Pairing of 41 active neutrons in the orbits above ²⁰⁸Pb: quasi-spin bounds

Above a frozen core, the model keeps six levels (g9/2, i11/2, j15/2, d5/2, s1/2, g7/2) at ε = 0, 0.8, 1.4, 1.6, 2, 2.5 MeV, with room for 5, 6, 8, 3, 1, 4 time-reversed pairs. Of the 41 neutrons, one in j15/2 stays unpaired (seniority 1), and its fixed energy 1.4 is left out. With p_j pairs in level j, and S₊ = Σ S_j₊ creating a pair in any state,
H = 1.6 p₂ + 2.8 p₃ + 3.2 p₄ + 4 p₅ + 5 p₆ − G S₊S₋, G = 0.5 MeV.
Bound the lowest energy E in this sector.

Bounds are rounded outwards (lower ones down, upper ones up), and the terms that go into them to the safe side. Gaps come from the printed numbers, unless stated otherwise.

Blocking leaves Ω = 5, 6, 7, 3, 1, 4 places for 20 pairs. The levels are quasi-spins 5/2, 3, 7/2, 3/2, 1/2, 2, with S_j₊S_j₋ = p_j(Ω_j − p_j + 1). The Fermi sea p = (5, 6, 7, 2, 0, 0) gives E ≤ 35.6 − 0.5·(5·1 + 6·1 + 7·1 + 2·2) = 24.6. The total quasi-spin is ≤ 13, so its Casimir gives S₊S₋ ≤ 20·7 = 140 and E ≥ 35.6 − 0.5·140 = −34.4. The state φ that attains 140 fills each level to 10/13, and has energy (10/13)·62.8 − 70 ≤ −21.6.

Cauchy–Schwarz. Here the hole ordering S₊S₋ = S₋S₊ + 14 does better. With weights w = 0.18, 0.2, 0.26, 0.14, 0.06, 0.16 of sum 1, S₋S₊ ≤ Σ S_j₋S_j₊/w_j, so H ≥ Σ f_j(p_j) − 7 with convex f_j:
f₁ = −(0.5/0.18)(p + 1)(5 − p), increments −8.3, −2.8, 2.8, 8.3, 13.9
f₂ = 1.6 p − (0.5/0.2)(p + 1)(6 − p), increments −8.4, −3.4, 1.6, 6.6, 11.6, 16.6
f₃ = 2.8 p − (0.5/0.26)(p + 1)(7 − p), increments −6.8, −3.0, 0.9, 4.7, 8.6, 12.4, 16.3
f₄ = 3.2 p − (0.5/0.14)(p + 1)(3 − p), increments −0.4, 6.8, 13.9
f₅ = 4 p − (0.5/0.06)(p + 1)(1 − p), increments 12.3
f₆ = 5 p − (0.5/0.16)(p + 1)(4 − p), increments −1.3, 5.0, 11.3, 17.5
The 20 smallest increments end at 12.3 (next: 12.4) and give p = (4, 5, 5, 2, 1, 3), so E ≥ −13.89 − 7 − 9.08 − 4.32 + 4 + 2.5 − 7 ≥ −34.8.

Pair vibrations (RPA). Close the lowest five levels, with 22 pairs and energy 42.8. Let b = S_j₋/√Ω_j above and S_j₊/√Ω_j below. Then b†b is at most the number of excitations and [b, b†] ≤ 1, so Bogoliubov's sum of squares for true bosons, if stable, still bounds H from below. Give the bosons the coupling 0.05, and bound the other 0.45 of G by the Casimir. The modes solve
5/z + 6/(z − 1.6) + 7/(z − 2.8) + 3/(z − 3.2) + 1/(z − 4) + 4/(5 − z) = 1/0.05.
At z = 4.29 the left side is at most 1.17 + 2.24 + 4.70 + 2.76 + 3.45 + 5.64 < 1/0.05, so this chemical potential is stable, and the roots below that are ≤ 0.19, 1.84, 3.03, 3.63 and 4.29. Their shifts from the closed levels give the zero-point energy, and the two missing pairs count at the chemical potential, so E ≥ 42.8 − 2·4.29 − (0.19 − 0) − (1.84 − 1.6) − (3.03 − 2.8) − (3.63 − 3.2) − (4.29 − 4) − 0.45·140 ≥ −30.2.

Two-level pieces. Write H as a sum of five pieces, each with one step of the spectrum and a share of G, so that E is at least the sum of their minima. With q pairs above level k, a piece is tridiagonal in q, for two quasi-spins that Perron–Frobenius makes maximal.
k | piece | quasi-spins | q | lowest ≥
1 | 1.6 q − 0.125 S₊S₋ | 5/2, 21/2 | 15 to 20 | 7.858
2 | 1.2 q − 0.14 S₊S₋ | 11/2, 15/2 | 9 to 15 | −6.200
3 | 0.4 q − 0.05 S₊S₋ | 9, 4 | 2 to 8 | −4.673
4 | 0.8 q − 0.085 S₊S₋ | 21/2, 5/2 | 0 to 5 | −9.067
5 | 1 q − 0.1 S₊S₋ | 11, 2 | 0 to 4 | −11.201
Piece 1 has diagonal (10.25, 12.6, 15.45, 18.8, 22.65, 27) and off-diagonal −0.125·(√480, √680, √648, √456, √200). Shifted by −7.858, its pivots are 2.39, 1.61, 0.978, 0.594, 2.80, 18 > 0.
Piece 4 has diagonal (−3.4, −4.47, −5.2, −5.59, −5.64, −5.35) and off-diagonal −0.085·(√200, √456, √648, √680, √480). Shifted by 9.067, its pivots are 5.67, 4.34, 3.11, 1.97, 0.934, 0.0040 > 0.
Piece 5 has diagonal (−6, −7, −7.6, −7.8, −7.6) and off-diagonal −0.1·(√240, √456, √540, √408). Shifted by 11.201, its pivots are 5.20, 3.74, 2.38, 1.13, 0.0019 > 0.
Summing all five, E ≥ −23.29.

Barta. No off-diagonal element of H is positive, so E is at least the least local energy Hψ/ψ of any ψ > 0. With the amplitude Π x_j^p_j on each placement of the 20 pairs, Hψ/ψ = Σ 2ε_j p_j − G[20 + (Σ p_j/x_j)(Σ (Ω_j − p_j) x_j)]. For x = 1, 0.8971, 0.8203, 0.7947, 0.7415, 0.6808, the five lowest of the 309 fillings p and the highest are
(5, 6, 1, 3, 1, 4): 46 − 0.5·(20 + 23.9064·4.9218) ≥ −22.832
(5, 6, 2, 2, 1, 4): 45.6 − 0.5·(20 + 23.8671·4.8962) ≥ −22.830
(5, 6, 3, 1, 1, 4): 45.2 − 0.5·(20 + 23.82782·4.8706) ≥ −22.828
(5, 6, 4, 0, 1, 4): 44.8 − 0.5·(20 + 23.7886·4.845) ≥ −22.828
(0, 5, 7, 3, 1, 4): 61.2 − 0.5·(20 + 25.1061·5.8971) ≥ −22.827
(2, 6, 7, 3, 1, 1): 47.8 − 0.5·(20 + 23.8142·5.0424) ≥ −22.241
So E ≥ −22.832.

The projected BCS state (S₁₊ + 0.89 S₂₊ + 0.81 S₃₊ + 0.79 S₄₊ + 0.74 S₅₊ + 0.68 S₆₊)²⁰|blocked⟩/20! has a squared norm of about 185, the t²⁰ coefficient of (1 + t)⁵ (1 + 0.7921 t)⁶ (1 + 0.6561 t)⁷ (1 + 0.6241 t)³ (1 + 0.5476 t) (1 + 0.4624 t)⁴. It has ⟨p⟩ ≈ 4.16, 4.77, 5.33, 2.26, 0.726, 2.76 and, from unrounded values, Σ 2ε_j⟨p_j⟩ ≤ 46.4658 and ⟨S₊S₋⟩ ≥ 138.1661, so E ≤ 46.4658 − 0.5·138.1661 ≤ −22.617. Barta's least and greatest local energies Hψ/ψ for a converged ψ > 0 (309 components, 20 ms) give −22.618 ≤ E ≤ −22.617, with ⟨p⟩ ≈ 4.16, 4.77, 5.34, 2.25, 0.725, 2.75. That upper bound is a gain of 47.217 MeV on the sea, which this projected state matches to these digits.

The column G = 0.5 gives the gap from each lower bound above to −22.617, as a share of that gain. The other two use their own gains, and retuned, unrounded bounds.
method | G = 0.125 | G = 0.5 | G = 2 | time
Casimir | 162% | 25% | 5.6% | <1 ms
Cauchy–Schwarz | 48% | 26% | 21% | 60 ms
bosons | 86% | 16% | 3.7% | 0.1 s
two-level pieces | 30% | 1.4% | 0.076% | 80 ms
Barta | 13% | 0.46% | 0.023% | 50 ms